Raising a lower bound a few operators at a time: H₅⁻ as a trigonal bipyramid with edges of 1.45 Å

H₅⁻, as a trigonal bipyramid (apexes last) with edges of 1.45 Å. We keep all 6 electrons, in 5 atom-centred combinations of ROHF/cc-pVDZ orbitals of the triplet. They are 1 = s(H1), 2 = s(H2), 3 = s(H3), 4 = s(H4), 5 = s(H5).

Let a_p and b_p remove an up and a down electron from orbital p, and E_pq = a_p†a_q + b_p†b_q. Then H = Σ h_pq E_pq + ½ Σ (pq|rs) (E_pq E_rs − δ_qr E_ps) is defined by these rounded integrals, with h_pq = h_qp and (pq|rs) = (qp|rs) = (rs|pq). Any others are set to zero. That can drop small repulsion integrals. With that and the rounding, this H is only a model of the active space. Energies are in millihartree.
h11 = −1763, h22 = −1763, h33 = −1763, h44 = −1661, h55 = −1661, h12 = −128, h13 = −128, h14 = −107, h15 = −107, h23 = −128, h24 = −107, h25 = −107, h34 = −107, h35 = −107, h45 = 11
(11|11) = 602, (11|22) = 306, (11|33) = 306, (11|44) = 315, (11|55) = 315, (22|22) = 602, (22|33) = 306, (22|44) = 315, (22|55) = 315, (33|33) = 602, (33|44) = 315, (33|55) = 315, (44|44) = 640, (44|55) = 219, (55|55) = 640
(12|12) = 9, (13|13) = 9, (14|14) = 7, (15|15) = 7, (23|23) = 9, (24|24) = 7, (25|25) = 7, (34|34) = 7, (35|35) = 7, (45|45) = 5
(11|12) = 24, (11|13) = 24, (11|14) = 2, (11|15) = 2, (11|23) = 8, (11|45) = 4, (22|12) = 24, (22|13) = 8, (22|23) = 24, (22|24) = 3, (22|25) = 3, (22|45) = 4, (33|12) = 8, (33|13) = 24, (33|23) = 24, (33|34) = 3, (33|35) = 3, (33|45) = 4, (44|12) = 12, (44|13) = 12, (44|14) = 2, (44|15) = −6, (44|23) = 12, (44|24) = 2, (44|25) = −6, (44|34) = 2, (44|35) = −6, (44|45) = 27, (55|12) = 12, (55|13) = 12, (55|14) = −6, (55|15) = 2, (55|23) = 12, (55|24) = −6, (55|25) = 2, (55|34) = −6, (55|35) = 2, (55|45) = 27
(14|15) = −2, (24|25) = −2, (34|35) = −2

E₀ is the lowest energy of this finite-basis H for 6 electrons with total spin 1. ⟨H⟩ is linear in the moments γ_pq = ⟨E_pq⟩ and Γ(pq|rs) = ⟨E_pq E_rs⟩ − δ_qr γ_ps, the spin-free one- and two-electron reduced density matrices (RDMs). As H is real, we can take the state to be real, with γ_pq = γ_qp and Γ(pq|rs) = Γ(rs|pq) = Γ(qp|sr). Minimizing ⟨H⟩ over all values of the moments that meet a chosen set of necessary conditions is a semidefinite program, and gives a lower bound (the variational 2-RDM method, or bootstrap).

Our operators are the excitations E_pq, the triplet excitations M_pq = √6 b_p†a_q, the singlet pairs S_pq = b_q a_p + b_p a_q, the triplet pairs T_pq = √6 a_q a_p, the hole pairs S† and T†, and c_p = √2 a_p and c†. The square roots only clear fractions. Averaging a state over all directions of its spin leaves γ and Γ unchanged, so we always do so, for trial states too. Then γ and Γ determine the averages of our operators' products. Normal ordering gives
⟨E_pq†E_rs⟩ = δ_pr γ_qs + Γ(qp|rs)
⟨M_pq†M_rs⟩ = 3δ_pr γ_qs − Γ(qp|rs) − 2Γ(qs|rp)
⟨S_pq†S_rs⟩ = Γ(pr|qs) + Γ(ps|qr)
⟨T_pq†T_rs⟩ = Γ(pr|qs) − Γ(ps|qr)
For holes, add 2δ_pq w_rs + 2δ_rs w_pq − δ_ps w_rq − δ_rq w_ps to each Γ(pq|rs), where w = δ − γ.

The N-representability conditions that we impose are:
- Sum rules, two for the number of electrons and one for the total spin: Σ γ_pp = 6, Σ_r Γ(pq|rr) = 5γ_pq and Σ Γ(pq|qp) = −10.
- Box bounds: 0 ≤ γ_pp ≤ 2, 0 ≤ Γ(pp|qq) ≤ 4, and any other γ is within ±1 and Γ within ±2.
- ⟨A†A⟩ ≥ 0 for each single operator A above.
- The square O†O has ⟨O†O⟩ ≥ 0 for every real combination O of the operators in a chosen basis, so that their moment matrix ⟨A†B⟩ is positive semidefinite. It has a block for each type of operator, and the constant 1 counts as type E. Complete blocks give the P (S, T), Q (S†, T†) and G (E, M) conditions.

This H is small enough to diagonalize, so we do that first. To make a trial state, we take the main kets of the exact lowest state, and optimize and round their amplitudes. This trial state, which we don't normalize, gives an upper bound. In its kets, pq creates the singlet pair a_p†b_q† + a_q†b_p†, pp creates a_p†b_p†, and a lone p creates a_p†.
ψ = 50|14 55 2 3⟩ + 50|15 44 2 3⟩ − 30|11 45 2 3⟩ + 30|22 45 1 3⟩ − 30|33 45 1 2⟩ + 21|44 55 1 2⟩ − 21|44 55 1 3⟩ + 21|44 55 2 3⟩ + 17|11 44 2 3⟩ + 17|11 55 2 3⟩ − 17|12 44 3 5⟩ − 17|12 55 3 4⟩ + 17|13 44 2 5⟩ + 17|13 55 2 4⟩ − 17|22 44 1 3⟩ − 17|22 55 1 3⟩ + 17|33 44 1 2⟩ + 17|33 55 1 2⟩ + 10|11 44 2 5⟩ − 10|11 44 3 5⟩ + 10|11 55 2 4⟩ − 10|11 55 3 4⟩ − 10|22 44 1 5⟩ + 10|22 44 3 5⟩ − 10|22 55 1 4⟩ + 10|22 55 3 4⟩ + 10|33 44 1 5⟩ − 10|33 44 2 5⟩ + 10|33 55 1 4⟩ − 10|33 55 2 4⟩
Its energy is U ≈ −6031.427, and its correlation energy, counted from the determinant of its most occupied natural orbitals, is 43. The orbitals hold 1.12, 1.12, 1.12, 1.32 and 1.32 electrons. By the gap we mean U minus the lower bound, and by a gain or loss a rise or fall of the lower bound. We also solve with complete blocks beforehand, and use that bound and E₀ to judge our progress and decide when to stop.

We start from 47 operators, and add 26 by a quick search that, after each solve, takes the candidate with the highest estimated gain per operator. That gives this basis:
Complete blocks: c, c†
Block E: all but E35, E45, E53 and E54
Block M: M11, M12, M21, M22, M33, M34, M43, M44, M45, M53, M54, M55
Block S: all but S13, S14, S15 and S25
Block S†: all but S13† and S25†
Block T: T12, T34
Block T†: T12†, T34†, T45†
The bound is then −6083.1.

At each step we look for single operators or small groups that would rule out the current minimizer, and shortlist them, mainly by cheap estimates that use ψ. We try each candidate by solving again, and keep the one that raises the bound most per operator. Those that we show or work through are picked afterwards: the winner, and a sample that favours large gains and violations. Choices are made before rounding, and ties or very near ties are broken arbitrarily. Gains, losses and computed bounds follow from the rounded gaps, so a very small gain or loss shows as zero. Moments, matrix entries, weights and other diagnostics are each rounded from unrounded values, so they can disagree in the last digits, or show as zero when small. Numbers are computed in floating point unless they are called proved. Proved bounds are rounded outwards, and the windows between them come from the printed numbers, as do percentages. By the minimizer we mean the optimal moments, taken near their analytic centre if they aren't unique.

The dual solution is a certificate: it writes ⟨H⟩ as the bound plus nonnegative terms, such as weighted squares. A term's slack is its value in ψ, so the slacks add up to the gap and show where the bound, or ψ, falls short. In a tight certificate, an operator's square can therefore have a large weight only if the operator nearly annihilates ψ. A certificate's split into squares isn't unique, so squares that we quote in different places can come from different splits.

Step 1. The gap is 51.7. We try 35 candidates.
Terms with most slack, taking at most one from each block: the square of E44 − 0.8 E55 + 0.43 E51 − 0.84 + … with weight 51 has 13; the square of S45 + 0.72 S44 + 0.69 S55 − 0.21 S24 + … with weight 30 has 7; the square of c3† + 0.98 c1† + 0.96 c2† + 0.86 c5† + … with weight 50 has 6.
The off-diagonal moments that lower the minimizer's energy most, relative to ψ, are γ34 = 0.386 (0.362 in ψ; coefficient −214 in ⟨H⟩, counting every term with this moment), γ25 = 0.383 (0.362 in ψ; coefficient −214 in ⟨H⟩) and γ15 = 0.374 (0.358 in ψ; coefficient −214 in ⟨H⟩).
As a check, we then solve for each operator not yet in block E, with these gains: E35 → 1.4; E45 → 3.4; E53 → 0.5; E54 → 5.6.
And for each not yet in block M: M13 → 0.0; M14 → 0.0; M15 → 0.0; M23 → 0.0; M24 → 0.0; M25 → 0.1; M31 → 0.2; M32 → 0.0; M35 → 0.1; M41 → 0.2; M42 → 0.0; M51 → 0.4; M52 → 0.0.
And for each not yet in block S: S13 → 0.0; S14 → 1.8; S15 → 2.0; S25 → 0.1.
And for each not yet in block S†: S13† → 0.4; S25† → 2.2.
And for each not yet in block T†: T13† → 0.0; T14† → 0.1; T15† → 0.0; T23† → 0.2; T24† → 0.2; T25† → 0.0; T35† → 0.1.
The best of these is also the best of our candidates. We keep E54, which moves an electron from s(H4) to s(H5). To see why E54 and E55 go together, note that E54|15 44 2 3⟩ = −0.5 E55|14 55 2 3⟩. These kets have amplitudes 50 and 50 in ψ, so they cancel in E54 + 0.5 E55. Its square averages to 0.48 in ψ, against 1.0 for E54 alone. The new certificate has E54 in the square of E55 + 0.83 E54 + 0.38 E34 − 1.08 + …, with weight 24, and its cross terms with E54 supply 39 of the coefficient 54 of Γ(45|55) in ⟨H⟩.

If a square averages to −v at the minimizer, forcing it up to zero should raise the bound by about kv²/2, where k is its stiffness. A new operator often gains more than that, since it allows other squares too. One extra solve gives the stiffness of every square: 1/k = gᵀ(∇²Φ)⁻¹g, where g is the gradient of that average with respect to the independent moments, and Φ = −μ Σ log det is the interior-point solver's barrier, summed over the blocks and scalar inequalities, at the central path's point with μ = gap/200.

Step 2. The gap is 46.1. We try 29 candidates, and show 8.
Slack in each block or other part of the certificate, leaving out any that rounds to zero: E 22.0, M 0.7, S 6.8, S† 10.4, c† 6.2.
(a) The minimizer has Γ(22|45) = −0.60 (−0.74 in ψ; coefficient 8 in ⟨H⟩) and Γ(55|55) = 0.56 (0.75 in ψ). For A = S25†, B = S24† and C = S55†,
⟨A†A⟩ = 2 − γ22 − γ55 + Γ(22|55) + Γ(25|52) = 0.45
⟨A†B⟩ = −γ45 + Γ(22|45) + Γ(24|52) = 0.50, ⟨B†B⟩ = 2 − γ22 − γ44 + Γ(22|44) + Γ(24|42) = 0.46
⟨A†C⟩ = −2γ25 + 2Γ(25|55) = −0.24, ⟨B†C⟩ = 2Γ(25|45) = −0.10, ⟨C†C⟩ = 4 − 4γ55 + 2Γ(55|55) = 0.12
So O = A − 0.8B + 0.7C has ⟨O†O⟩ = −0.22, against 0.10 in ψ.
Adding S25† would give the enlarged matrix the lowest eigenvalue −0.26, whose eigenvector's square has stiffness 0.46, which suggests a gain of less than 0.1. It gains 1.9.
(b) The minimizer has Γ(15|54) = −0.63 (−0.52 in ψ; coefficient 0 in ⟨H⟩) and γ55 = 1.25 (1.32 in ψ). For A = E45, B = E15, C = E12 and D = E25,
⟨A†A⟩ = γ55 + Γ(45|54) = 0.910
⟨A†B⟩ = Γ(15|54) = −0.633, ⟨B†B⟩ = γ55 + Γ(15|51) = 0.82
⟨A†C⟩ = Γ(12|54) = −0.053, ⟨B†C⟩ = γ25 + Γ(12|51) = 0.269, ⟨C†C⟩ = γ22 + Γ(12|21) = 0.20
⟨A†D⟩ = Γ(25|54) = −0.610, ⟨B†D⟩ = Γ(15|52) = 0.083, ⟨C†D⟩ = Γ(12|52) = 0.007, ⟨D†D⟩ = γ55 + Γ(25|52) = 0.77
So O = A + 0.9B − 0.8C + 0.7D has ⟨O†O⟩ = −0.12, against 0.42 in ψ.
Adding E45 would give eigenvalue −0.19 and stiffness 110, so we expect 2.0. It gains 6.5.
Gains from other candidates: E35 → 4.6; E53 → 1.1; M23 → 0.0; M31 → 1.4; M41 → 0.3; T15† and T23† → 0.5.
We keep E45, which moves an electron from s(H5) to s(H4).

Step 3. The gap is 39.6. We try 26 candidates, and show 8.
(a) The minimizer has Γ(22|35) = 0.18 (0.38 in ψ; coefficient 0 in ⟨H⟩) and Γ(55|55) = 0.58 (0.75 in ψ). For A = S23†, B = S25†, C = S55† and D = S34†,
⟨A†A⟩ = 2 − γ22 − γ33 + Γ(22|33) + Γ(23|32) = 0.07
⟨A†B⟩ = −γ35 + Γ(22|35) + Γ(23|52) = −0.30, ⟨B†B⟩ = 2 − γ22 − γ55 + Γ(22|55) + Γ(25|52) = 0.48
⟨A†C⟩ = 2Γ(25|35) = 0.04, ⟨B†C⟩ = −2γ25 + 2Γ(25|55) = −0.27, ⟨C†C⟩ = 4 − 4γ55 + 2Γ(55|55) = 0.10
⟨A†D⟩ = −γ24 + Γ(23|34) + Γ(24|33) = −0.14, ⟨B†D⟩ = Γ(23|54) + Γ(24|53) = −0.10, ⟨C†D⟩ = 2Γ(35|45) = −0.18, ⟨D†D⟩ = 2 − γ33 − γ44 + Γ(33|44) + Γ(34|43) = 0.48
So O = A + 0.9B + 0.9C + 0.6D has ⟨O†O⟩ = −0.66, against 0.070 in ψ.
Adding S25† would give eigenvalue −0.32 and stiffness 0.73, so we expect less than 0.1. It gains 5.7.
(b) The minimizer has Γ(12|35) = 0.80 (0.02 in ψ; coefficient 0 in ⟨H⟩), γ22 = 1.15, γ33 = 1.15, Γ(12|21) = −0.93 and Γ(35|53) = −0.56. For O = E12 − 0.8 E53,
⟨O†O⟩ = [γ22 + Γ(12|21)] + 0.64[γ33 + Γ(35|53)] − 1.6Γ(12|35) = 0.22 + 0.38 − 1.28 = −0.68, against 0.57 in ψ.
Adding E53 would give eigenvalue −0.65 and stiffness 0.50, so we expect 0.1. It gains 2.1.
Gains from other candidates: E35 → 2.8; M24 → 0.5; M35 → 0.6; S14 → 1.1; S15 → 0.4; S13† and S25† → 6.5.
We keep S25†, which puts a singlet pair into s(H2) and s(H5). Note that S22†|44 55 1 3⟩ = 2 S25†|15 44 2 3⟩. These kets have amplitudes −21 and 50 in ψ, so they cancel in S22† + 0.84 S25†. Its square averages to 0.028 in ψ, against 0.21 for S22† alone. The new certificate has S25† in the square of S22† + 0.98 S55† + 0.85 S25† + 0.3 S12† + …, with weight 23, and its cross terms with S25† supply −152 of the coefficient −214 of γ25 in ⟨H⟩.

Step 4. The gap is 33.9. We try 27 candidates, and show 8.
Slack by part: E 14.0, M 1.0, S 2.3, S† 10.6, c† 6.0.
Terms with most slack: the square of S55† + 0.75 S44† + 0.37 S22† + 0.34 S11† + … with weight 44 has 7; the square of c1† + 0.97 c2† + 0.95 c3† + 0.88 c5† + … with weight 52 has 6.
Off the diagonal, the energy is lowered most by γ15 = 0.388 (0.358 in ψ; coefficient −214 in ⟨H⟩) and γ12 = 0.128 (0.119 in ψ; coefficient −256 in ⟨H⟩).
The minimizer has Γ(14|43) = 0.09 (0.04 in ψ; coefficient 0 in ⟨H⟩) and Γ(24|43) = 0.074 (0.042 in ψ; coefficient 0 in ⟨H⟩). For A = T14†, B = T24† and C = T34†,
⟨A†A⟩ = 6 − 3γ11 − 3γ44 + Γ(11|44) − Γ(14|41) = 0.60
⟨A†B⟩ = −3γ12 + Γ(12|44) − Γ(14|42) = −0.34, ⟨B†B⟩ = 6 − 3γ22 − 3γ44 + Γ(22|44) − Γ(24|42) = 0.60
⟨A†C⟩ = −3γ13 + Γ(13|44) − Γ(14|43) = −0.35, ⟨B†C⟩ = −3γ23 + Γ(23|44) − Γ(24|43) = −0.33, ⟨C†C⟩ = 6 − 3γ33 − 3γ44 + Γ(33|44) − Γ(34|43) = 0.60
So O = A + B + C has ⟨O†O⟩ = −0.24, against 0.066 in ψ.
Adding T14† and T24† would give eigenvalue −0.10 and stiffness 330, so we expect 1.7. They gain 2.8, though neither helps alone.
Other candidates:
add | lowest eigenvector of the enlarged matrix | eigenvalue −v | eigenvector's square in ψ | k | kv²/2 | gain
E35 | 0.6 E35 + 0.4 E21 − 0.4 E31 + 0.2 E45 + … | −0.31 | 0.035 | 0.32 | <0.1 | 5.3
M31 | 0.4 M45 + 0.4 M54 + 0.3 M11 + 0.3 M31 + … | −0.12 | 0.18 | 30 | 0.2 | 0.4
M35 | 0.7 M45 − 0.3 M43 + 0.3 M54 + 0.2 M35 + … | −0.027 | 0.10 | 200 | 0.1 | 0.2
S13 | 0.7 S13 − 0.5 S35 + 0.3 S55 − 0.2 S34 + … | −0.12 | 0.049 | 0.071 | <0.1 | 0.0
S13, S25 | 0.6 S13 + 0.4 S25 − 0.4 S35 − 0.3 S34 + … | −0.23 | 0.051 | 0.32 | <0.1 | 1.4
S25 | 0.4 S25 + 0.4 S33 − 0.4 S22 + 0.4 S24 + … | −0.11 | 0.051 | 150 | 0.9 | 1.4
S13† | 0.7 S13† + 0.5 S25† + 0.3 S34† − 0.2 S24† + … | −0.23 | 0.043 | 0.24 | <0.1 | 0.8
We keep E35, which moves an electron from s(H5) to s(H3).

Step 5. The gap is 28.60. We try 24 candidates, and show 10.
(a) The minimizer has γ44 = 1.304 (1.322 in ψ) and Γ(14|44) = 0.288 (0.269 in ψ; coefficient 4 in ⟨H⟩). For A = M44, B = M14, C = M24 and D = M34,
⟨A†A⟩ = 3γ44 − 3Γ(44|44) = 1.934
⟨A†B⟩ = −3Γ(14|44) = −0.865, ⟨B†B⟩ = 3γ44 − 2Γ(11|44) − Γ(14|41) = 1.59
⟨A†C⟩ = −3Γ(24|44) = −0.837, ⟨B†C⟩ = −2Γ(12|44) − Γ(14|42) = −0.265, ⟨C†C⟩ = 3γ44 − 2Γ(22|44) − Γ(24|42) = 1.63
⟨A†D⟩ = −3Γ(34|44) = −0.863, ⟨B†D⟩ = −2Γ(13|44) − Γ(14|43) = −0.264, ⟨C†D⟩ = −2Γ(23|44) − Γ(24|43) = −0.272, ⟨D†D⟩ = 3γ44 − 2Γ(33|44) − Γ(34|43) = 1.58
So O = A + 0.8B + 0.8C + 0.8D has ⟨O†O⟩ = −0.12, against 0.18 in ψ.
Adding M14 and M24 would give eigenvalue −0.13 and stiffness 360, so we expect 3.0. They gain 6.32, and separately they gain 0.01 and 0.01.
(b) The minimizer has Γ(13|31) = −0.96 (−0.90 in ψ; coefficient 9 in ⟨H⟩) and γ33 = 1.138 (1.119 in ψ). For A = S13†, B = S35† and C = S14†,
⟨A†A⟩ = 2 − γ11 − γ33 + Γ(11|33) + Γ(13|31) = 0.034
⟨A†B⟩ = −γ15 + Γ(13|35) + Γ(15|33) = −0.155, ⟨B†B⟩ = 2 − γ33 − γ55 + Γ(33|55) + Γ(35|53) = 0.42
⟨A†C⟩ = −γ34 + Γ(11|34) + Γ(13|41) = −0.10, ⟨B†C⟩ = Γ(13|45) + Γ(15|43) = 0.03, ⟨C†C⟩ = 2 − γ11 − γ44 + Γ(11|44) + Γ(14|41) = 0.48
So O = A + 0.3B + 0.2C has ⟨O†O⟩ = −0.038, against 0.011 in ψ.
Adding S13† would give eigenvalue −0.075 and stiffness 99, so we expect 0.28. It gains 0.84.
Gains from other candidates: E53 → 0.91; M15, M25 and M35 → 7.74; M42 → 0.02; S13 → 0.08; S14 → 0.32; S25 → 0.47; T13†, T14† and T15† → 3.36; T14†, T23† and T25† → 3.87.
We keep M14 and M24.

Step 6. The gap is 22.28. We try 23 candidates, and show 10.
(a) The minimizer has Γ(15|35) = −0.05 (0.04 in ψ; coefficient 0 in ⟨H⟩) and Γ(55|55) = 0.64 (0.75 in ψ). For A = S13†, B = S55† and C = S35†,
⟨A†A⟩ = 2 − γ11 − γ33 + Γ(11|33) + Γ(13|31) = 0.04
⟨A†B⟩ = 2Γ(15|35) = −0.09, ⟨B†B⟩ = 4 − 4γ55 + 2Γ(55|55) = 0.13
⟨A†C⟩ = −γ15 + Γ(13|35) + Γ(15|33) = −0.19, ⟨B†C⟩ = −2γ35 + 2Γ(35|55) = −0.15, ⟨C†C⟩ = 2 − γ33 − γ55 + Γ(33|55) + Γ(35|53) = 0.45
So O = A + 0.7B + 0.5C has ⟨O†O⟩ = −0.20, against 0.16 in ψ.
Adding S13† would give eigenvalue −0.21 and stiffness 36, so we expect 0.79. It gains 1.72.
(b) The minimizer has Γ(12|35) = 0.09 (0.02 in ψ; coefficient 0 in ⟨H⟩) and Γ(13|31) = −0.96 (−0.90 in ψ; coefficient 9 in ⟨H⟩). For A = E13, B = E12, C = E53 and D = E52,
⟨A†A⟩ = γ33 + Γ(13|31) = 0.184
⟨A†B⟩ = γ23 + Γ(12|31) = 0.150, ⟨B†B⟩ = γ22 + Γ(12|21) = 0.21
⟨A†C⟩ = Γ(13|35) = −0.189, ⟨B†C⟩ = Γ(12|35) = 0.090, ⟨C†C⟩ = γ33 + Γ(35|53) = 0.61
⟨A†D⟩ = Γ(13|25) = 0.01, ⟨B†D⟩ = Γ(12|25) = −0.15, ⟨C†D⟩ = γ23 + Γ(25|53) = 0.18, ⟨D†D⟩ = γ22 + Γ(25|52) = 0.64
So O = A − 0.9B + 0.5C − 0.3D has ⟨O†O⟩ = −0.12, against 0.020 in ψ.
Adding E53 would give eigenvalue −0.14 and stiffness 98, so we expect 1.0. It gains 2.19.
Gains from other candidates: M15 → 0.16; M23 → 0.24; M25 → 0.21; M31, M32 and M51 → 1.50; M31 and M51 → 1.23; S14 → 0.09; S14 and S15 → 0.65; S25 → 0.01.
We keep E53, which moves an electron from s(H3) to s(H5).

Step 7. The gap is 20.09. We try 23 candidates, and show 11.
Slack by part: E 9.3, M 5.1, S 0.7, S† 5.0.
(a) The minimizer has Γ(55|55) = 0.66 (0.75 in ψ) and Γ(15|35) = 0.056 (0.044 in ψ; coefficient 0 in ⟨H⟩). For A = S13†, B = S55† and C = S25†,
⟨A†A⟩ = 2 − γ11 − γ33 + Γ(11|33) + Γ(13|31) = 0.06
⟨A†B⟩ = 2Γ(15|35) = 0.112, ⟨B†B⟩ = 4 − 4γ55 + 2Γ(55|55) = 0.14
⟨A†C⟩ = Γ(12|35) + Γ(15|32) = 0.03, ⟨B†C⟩ = −2γ25 + 2Γ(25|55) = −0.15, ⟨C†C⟩ = 2 − γ22 − γ55 + Γ(22|55) + Γ(25|52) = 0.49
So O = A − 0.9B − 0.3C has ⟨O†O⟩ = −0.083, against 0.015 in ψ.
Adding S13† would give eigenvalue −0.072 and stiffness 240, so we expect 0.62. It gains 1.12.
(b) The minimizer has γ55 = 1.296 (1.322 in ψ) and Γ(25|55) = 0.289 (0.272 in ψ; coefficient 4 in ⟨H⟩). For A = M55, B = M15, C = M25 and D = M35,
⟨A†A⟩ = 3γ55 − 3Γ(55|55) = 1.906
⟨A†B⟩ = −3Γ(15|55) = −0.855, ⟨B†B⟩ = 3γ55 − 2Γ(11|55) − Γ(15|51) = 1.577
⟨A†C⟩ = −3Γ(25|55) = −0.866, ⟨B†C⟩ = −2Γ(12|55) − Γ(15|52) = −0.248, ⟨C†C⟩ = 3γ55 − 2Γ(22|55) − Γ(25|52) = 1.590
⟨A†D⟩ = −3Γ(35|55) = −0.839, ⟨B†D⟩ = −2Γ(13|55) − Γ(15|53) = −0.233, ⟨C†D⟩ = −2Γ(23|55) − Γ(25|53) = −0.241, ⟨D†D⟩ = 3γ55 − 2Γ(33|55) − Γ(35|53) = 1.59
So O = A + 0.8B + 0.8C + 0.7D has ⟨O†O⟩ = −0.065, against 0.16 in ψ.
Adding M15, M25 and M35 would give eigenvalue −0.13 and stiffness 290, so we expect 2.5. They gain 5.87, and separately they gain 0.22, 0.22 and 0.20.
Gains from other candidates: M23 → 0.18; M25 → 0.22; M31 and M32 → 0.64; M32 → 0.13; M35 → 0.20; M41 → 0.15; S14 → 0.08; T14†, T23† and T25† → 0.68; T15†, T25† and T35† → 0.46.
We keep M15, M25 and M35. The new certificate has M15 in the square of M45 + 0.97 M54 + 0.73 M15 + 0.72 M25 + …, with weight 24.

Step 8. The gap is 14.22. We try 20 candidates, and show 8.
Terms with most slack: the square of M45 + M54 + 0.64 M35 + 0.64 M34 + … with weight 27 has 2.7; the square of E11 − 0.39 E14 − 0.39 E15 − 1.42 + … with weight 71 has 2.4; the square of S44† + S55† + 0.34 S15† + 0.34 S14† + … with weight 48 has 1.3.
The minimizer has Γ(55|55) = 0.69 (0.75 in ψ) and Γ(13|31) = −0.93 (−0.90 in ψ; coefficient 9 in ⟨H⟩). For A = S13†, B = S55† and C = S22†,
⟨A†A⟩ = 2 − γ11 − γ33 + Γ(11|33) + Γ(13|31) = 0.052
⟨A†B⟩ = 2Γ(15|35) = 0.093, ⟨B†B⟩ = 4 − 4γ55 + 2Γ(55|55) = 0.16
⟨A†C⟩ = 2Γ(12|32) = −0.075, ⟨B†C⟩ = 2Γ(25|25) = 0.07, ⟨C†C⟩ = 4 − 4γ22 + 2Γ(22|22) = 0.17
So O = A − 0.6B + 0.5C has ⟨O†O⟩ = −0.077, against 0.0002 in ψ.
Adding S13† would give eigenvalue −0.081 and stiffness 330, so we expect 1.1. It gains 1.62.
Gains from other candidates: M13 → 0.20; M23 → 0.19; M41 and M42 → 0.82; M41, M42 and M52 → 0.85; M42 → 0.13; S14 → 0.28; S15 → 0.09.
We keep S13†, which puts a singlet pair into s(H1) and s(H3). The new certificate has S13† in the square of S13† + 0.14 S35† + 0.14 S34† + 0.11 S15† + …, with weight 37.

Step 9. The gap is 12.60. We try 20 candidates, and show 7.
Slack by part: E 5.6, M 3.8, S 0.3, S† 2.9.
add | eigenvector | −v | in ψ | k | kv²/2 | gain
M13, M23 | 0.4 M45 + 0.4 M54 − 0.3 M23 − 0.3 M13 + … | −0.047 | 0.011 | 260 | 0.29 | 0.83
M31 | 0.4 M45 + 0.4 M54 + 0.3 M24 − 0.07 M31 + … | −0.0041 | 0.022 | 6400 | 0.05 | 0.14
M42 | 0.6 M55 − 0.5 M45 − 0.4 M54 + 0.1 M42 + … | −0.0022 | 0.012 | 290 | <0.01 | 0.02
S13 | 0.6 S33 − 0.4 S34 − 0.4 S13 − 0.4 S35 + … | −0.0090 | 0.017 | 700 | 0.03 | 0.06
S14 | 0.5 S44 − 0.4 S14 − 0.3 S24 − 0.3 S34 + … | −0.024 | 0.020 | 670 | 0.19 | 0.17
S15 | 0.5 S35 − 0.5 S33 − 0.4 S55 + 0.3 S15 + … | −0.0047 | 0.026 | 590 | 0.01 | 0.01
T13†, T23†, T35† | 0.5 T13† − 0.5 T34† + 0.5 T23† − 0.5 T35† + … | −0.010 | 0.024 | 1200 | 0.06 | 0.06
We keep M13 and M23.

Step 10. The gap is 11.77. We try 20 candidates, and show 6.
Gains from some candidates: M31 and M32 → 0.36; M41 and M42 → 0.32; M51 and M52 → 0.32; S13 → 0.05; S14 → 0.22; T13†, T14† and T15† → 0.06.
A larger group can help where its members can't. So when progress is slow, we may also add many of a block's operators at once, and repeatedly drop those that the certificate needs least. Of the groups along the way that are small enough for one step (never over 14) and keep over 15% of the gain that the pruning starts with, we take the one that gains most per operator. Blocks that are hardly violated or lack fewer than four operators are left out. A dash means that the operators added gain too little to be worth pruning, or that pruning left no such group.
block | lowest eigenvalue if complete | missing operators | gain from all | group left by pruning | its gain | per operator
M | −0.091 | 6 | 1.72 | M31, M32, M41, M42, M51, M52 | 1.72 | 0.29
S | −0.042 | 4 | 0.32 | – | – | –
T | −0.016 | 8 | 0.03 | – | – | –
T† | −0.020 | 7 | 0.40 | – | – | –
We keep M31, M32, M41, M42, M51 and M52.

Step 11. The gap is 10.05. We try 11 candidates, and show 8.
Terms with most slack: the square of E11 + 0.38 E44 + 0.36 E55 − 2.25 + … with weight 146 has 2.1; the square of M45 + 0.99 M54 + 0.51 M14 + 0.5 M24 + … with weight 32 has 1.2.
add | eigenvector | −v | in ψ | k | kv²/2 | gain
S13 | 0.5 S33 − 0.5 S13 − 0.3 S34 − 0.3 S35 + … | −0.017 | 0.013 | 500 | 0.07 | 0.12
S13, S25 | 0.4 S13 − 0.4 S33 − 0.4 S22 + 0.3 S25 + … | −0.038 | 0.0094 | 360 | 0.26 | 0.36
S14 | 0.5 S44 − 0.4 S34 − 0.3 S14 + 0.3 S11 + … | −0.029 | 0.017 | 840 | 0.35 | 0.42
S14, S15 | 0.5 S11 − 0.4 S14 + 0.4 S44 − 0.3 S15 + … | −0.047 | 0.012 | 390 | 0.43 | 0.52
S14, S15, S25 | 0.4 S11 − 0.3 S14 − 0.3 S15 + 0.3 S22 + … | −0.056 | 0.0065 | 370 | 0.58 | 0.71
S25 | 0.5 S22 − 0.4 S25 − 0.3 S24 + 0.3 S33 + … | −0.023 | 0.011 | 620 | 0.16 | 0.18
T13†, T23†, T35† | 0.5 T13† + 0.5 T23† − 0.5 T34† − 0.5 T35† + … | −0.018 | 0.024 | 940 | 0.15 | 0.17
T23†, T24†, T25† | 0.5 T12† − 0.5 T25† − 0.5 T23† − 0.5 T24† + … | −0.0069 | 0.024 | 1100 | 0.03 | 0.03
We keep S14, which takes a singlet pair from s(H1) and s(H4).

With 20 operators added, the bound is −6041.06 and the gap is 9.63. We stop here, because little is left to gain in this way.

To judge what completing one block would gain, we can add up kv²/2 over the negative eigenvectors that it would have at the last minimizer:
block | lowest eigenvalue | Σ kv²/2 | gain
S | −0.024 | 0.13 | 0.30
T | 0.039 | 0 | 0.00
T† | −0.028 | 0.49 | 0.53
Completing every block, which gives all of P, Q and G, would leave a gap of 8.79. Adding the T1 and T2 conditions as well, ⟨O†O + OO†⟩ ≥ 0 for every cubic O, would leave 0.566.

To see which of the first 10 choices still matter, we take each out of the final basis in turn:
operators | gain when added | loss if removed now
E54 | 5.6 | 0.72
E45 | 6.5 | 0.63
S25† | 5.7 | 1.90
E35 | 5.3 | 1.53
M14, M24 | 6.32 | 4.91
E53 | 2.19 | 0.98
M15, M25, M35 | 5.87 | 5.98
S13† | 1.62 | 1.32
M13, M23 | 0.83 | 0.92
M31, M32, M41, M42, M51, M52 | 1.72 | 1.92

The sum-of-squares certificate for the conditions that we chose, rounded to rational numbers and verified in exact arithmetic, proves E₀ ≥ −6041.06. These are some of its main squares:
weight | operator | slack
146 | E11 + 0.47 E44 + 0.47 E55 − 2.91 + … | 1.8
104 | E33 + 0.34 E55 + 0.33 E44 − 2.02 + … | 1.8
66 | S44† + 0.95 S55† + 0.29 S24† + 0.29 S14† + … | 0.5
57 | E55 + 0.37 E54 − 0.34 E51 − 1.26 + … | 0.4
36 | M45 + 0.94 M54 + 0.51 M24 + 0.51 M14 + … | 1.4
5.0 | M35 + 0.92 M15 − 0.92 M44 + 0.92 M25 + … | 0.9

With the trial state, we have proved −6041.06 ≤ E₀ ≤ −6031.42, a window of 9.64, or 22% of ψ's correlation energy. Our earlier diagonalization gave E₀ ≈ −6031.52, so the lower bound is off by 9.54 and the upper by 0.10.